Two electrons in H₅³⁺, with neighbouring nuclei 0.8 bohr apart

Nuclei of charges 1, 1, 1, 1 and 1 are fixed at the apex and then round the base of a square pyramid with all edges 0.8 bohr. In atomic units and in the continuum, an electron has h = −∇²/2 − Σ Zₖ/rₖ. Bound the lowest level E of H = h₁ + h₂ + 1/r₁₂.

Final and intermediate bounds are rounded outwards (lower ones down, upper ones up). Gaps come from the printed bounds.

1. The united atom. Sharing the kinetic energy and the repulsion as 1/5, 1/5, 1/5, 1/5, 1/5 makes H an average of ions of charge 5. Their bare ground state has ⟨r₁₂⟩ = 7/16, so Bazley's projection gives E ≥ −25 + min(16/7, 75/8) = −159/7 ≥ −22.72.

2. The two lowest levels e₁ and e₂ of h. With K = (κ² − ∇²)/2, each 1/rₖ is K/κ on e^(−κrₖ) and at most K/(2κ) on its K-orthogonal complement (Coulomb Sturmians). In K's inner product their normalized overlap is S = (1 + κd)e^(−κd) at distance d. So h's nth level is at least −κ²/2 if Σ Zₖ + λₙ ≤ 2κ, where λₙ is the nth largest eigenvalue of SₖₗZₗ.
At κ = 3.43, S is at most 0.2408 (d = 0.8) and 0.1008 (d = 0.8√2), and λ₁ is at most the largest row sum with the weights 1, 0.89, 0.89, 0.89, 0.89:
nucleus 1: 1 + 3.56·0.2408 ≤ 1.858
nuclei 2, 3, 4 and 5: 1 + (2.78·0.2408 + 0.89·0.1008)/0.89 ≤ 1.853
As 5 + 1.858 ≤ 2·3.43, e₁ ≥ −3.43²/2 ≥ −5.89.
At κ = 2.93, S, rounded up by less than 0.001, is 0.321 and 0.157, and by interlacing λ₂ is at most the largest absolute row sum after subtracting 0.320 from every S:
nucleus 1: 0.68 + 4·0.001 = 0.684
nuclei 2, 3, 4 and 5: 0.68 + 3·0.001 + 0.164 = 0.847
As 5 + 0.847 ≤ 2·2.93, e₂ ≥ −4.30. Without repulsion, E ≥ −2·5.89 = −11.78.

3. Projecting on the unknown orbital. With Δ = e₂ − e₁, the dipole sum rule limits each coordinate's variance in h's ground state to 1/(2Δ), so ⟨r₁₂⟩ ≤ √(3/Δ) for two electrons in it. Bazley's bound 2e₁ + min(√(Δ/3), Δ) rises with both levels, so their lower bounds may stand in.
E ≥ −2·5.89 + min(√(1.59/3), 1.59) ≥ −11.06.

4. A trial state. Put both electrons in (1 + s)e^(−s) at the centre of charge, with s = 2.8r. Its kinetic energy is (3/14)·2.8², its self-repulsion is (5373/12544)·2.8, and its potential is 2.8·v(s), with v = 1/s − (1/s + 19/14 + 5s/7 + s²/7)e^(−2s).
Charge 1 at distance 0.8√0.32: s ≤ 1.2672 and v ≥ 0.52894.
Charge 4 at distance 0.8√0.52: s ≤ 1.6153 and v ≥ 0.48060.
So E ≤ (3/7)·2.8² − 5.6·(0.52894 + 4·0.48060) + (5373/12544)·2.8 ≤ −9.16.

Result: −11.06 ≤ E ≤ −9.16. Relative to the trial state's total binding, 9.16, the gaps are 148% (united atom), 28.6% (no repulsion) and 20.7% (sum rule). A Gaussian basis gives e₁ ≈ −5.32 and e₂ ≈ −2.92 (uncertified), with which step 3 would give −9.75.

Second case. Nuclei of charges 1, 1, 1, 1 and 1 are fixed at the apex and then round the base of a square pyramid with all edges 1.1 bohr.

1. The united atom. Sharing the kinetic energy and the repulsion as 1/5, 1/5, 1/5, 1/5, 1/5 makes H an average of ions of charge 5. Their bare ground state has ⟨r₁₂⟩ = 7/16, so Bazley's projection gives E ≥ −25 + min(16/7, 75/8) = −159/7 ≥ −22.715.

2. The two lowest levels e₁ and e₂ of h.
At κ = 3.23, S is at most 0.1304 (d = 1.1) and 0.0397 (d = 1.1√2), and λ₁ is at most the largest row sum with the weights 1, 0.86, 0.86, 0.86, 0.86:
nucleus 1: 1 + 3.44·0.1304 ≤ 1.449
nuclei 2, 3, 4 and 5: 1 + (2.72·0.1304 + 0.86·0.0397)/0.86 ≤ 1.453
As 5 + 1.453 ≤ 2·3.23, e₁ ≥ −3.23²/2 ≥ −5.217.
At κ = 2.98, S, rounded up by less than 0.001, is 0.162 and 0.055, and by interlacing λ₂ is at most the largest absolute row sum after subtracting 0.161 from every S:
nucleus 1: 0.839 + 4·0.001 = 0.843
nuclei 2, 3, 4 and 5: 0.839 + 3·0.001 + 0.107 = 0.949
As 5 + 0.949 ≤ 2·2.98, e₂ ≥ −4.441. Without repulsion, E ≥ −2·5.217 = −10.434.

3. Projecting on the unknown orbital.
E ≥ −2·5.217 + min(√(0.776/3), 0.776) ≥ −9.926.

4. A trial state. Put both electrons in (1 + s)e^(−s) at the centre of charge, with s = 2.3r. Its kinetic energy is (3/14)·2.3², its self-repulsion is (5373/12544)·2.3, and its potential is 2.3·v(s), with v = 1/s − (1/s + 19/14 + 5s/7 + s²/7)e^(−2s).
Charge 1 at distance 1.1√0.32: s ≤ 1.4312 and v ≥ 0.50613.
Charge 4 at distance 1.1√0.52: s ≤ 1.8245 and v ≥ 0.45224.
So E ≤ (3/7)·2.3² − 4.6·(0.50613 + 4·0.45224) + (5373/12544)·2.3 ≤ −7.397.

Result: −9.926 ≤ E ≤ −7.397. Relative to the trial state's total binding, 7.397, the gaps are 207% (united atom), 41.1% (no repulsion) and 34.2% (sum rule). A Gaussian basis gives e₁ ≈ −4.330 and e₂ ≈ −2.696 (uncertified), with which step 3 would give −7.922.

Third case. Nuclei of charges 1, 1, 1, 1 and 1 are fixed at the apex and then round the base of a square pyramid with all edges 1.4 bohr.

1. The united atom. As in the last case.

2. The two lowest levels e₁ and e₂ of h.
At κ = 3.12, S is at most 0.0681 (d = 1.4) and 0.0150 (d = 1.4√2), and λ₁ is at most the largest row sum with the weights 1, 0.85, 0.85, 0.85, 0.85:
nucleus 1: 1 + 3.4·0.0681 ≤ 1.232
nuclei 2, 3, 4 and 5: 1 + (2.7·0.0681 + 0.85·0.0150)/0.85 ≤ 1.232
As 5 + 1.232 ≤ 2·3.12, e₁ ≥ −3.12²/2 ≥ −4.868.
At κ = 3.00, S, rounded up by less than 0.001, is 0.078 and 0.019, and by interlacing λ₂ is at most the largest absolute row sum after subtracting 0.077 from every S:
nucleus 1: 0.923 + 4·0.001 = 0.927
nuclei 2, 3, 4 and 5: 0.923 + 3·0.001 + 0.059 = 0.985
As 5 + 0.985 ≤ 2·3.00, e₂ ≥ −4.5. Without repulsion, E ≥ −2·4.868 = −9.736.

3. Projecting on the unknown orbital.
E ≥ −2·4.868 + min(√(0.368/3), 0.368) ≥ −9.386.

4. A trial state. Put both electrons in (1 + s)e^(−s) at the centre of charge, with s = 1.9r. Its kinetic energy is (3/14)·1.9², its self-repulsion is (5373/12544)·1.9, and its potential is 1.9·v(s), with v = 1/s − (1/s + 19/14 + 5s/7 + s²/7)e^(−2s).
Charge 1 at distance 1.4√0.32: s ≤ 1.5048 and v ≥ 0.49589.
Charge 4 at distance 1.4√0.52: s ≤ 1.9182 and v ≥ 0.43990.
So E ≤ (3/7)·1.9² − 3.8·(0.49589 + 4·0.43990) + (5373/12544)·1.9 ≤ −6.209.

Result: −9.386 ≤ E ≤ −6.209. Relative to the trial state's total binding, 6.209, the gaps are 266% (united atom), 56.8% (no repulsion) and 51.2% (sum rule). A Gaussian basis gives e₁ ≈ −3.661 and e₂ ≈ −2.481 (uncertified), with which step 3 would give −6.695.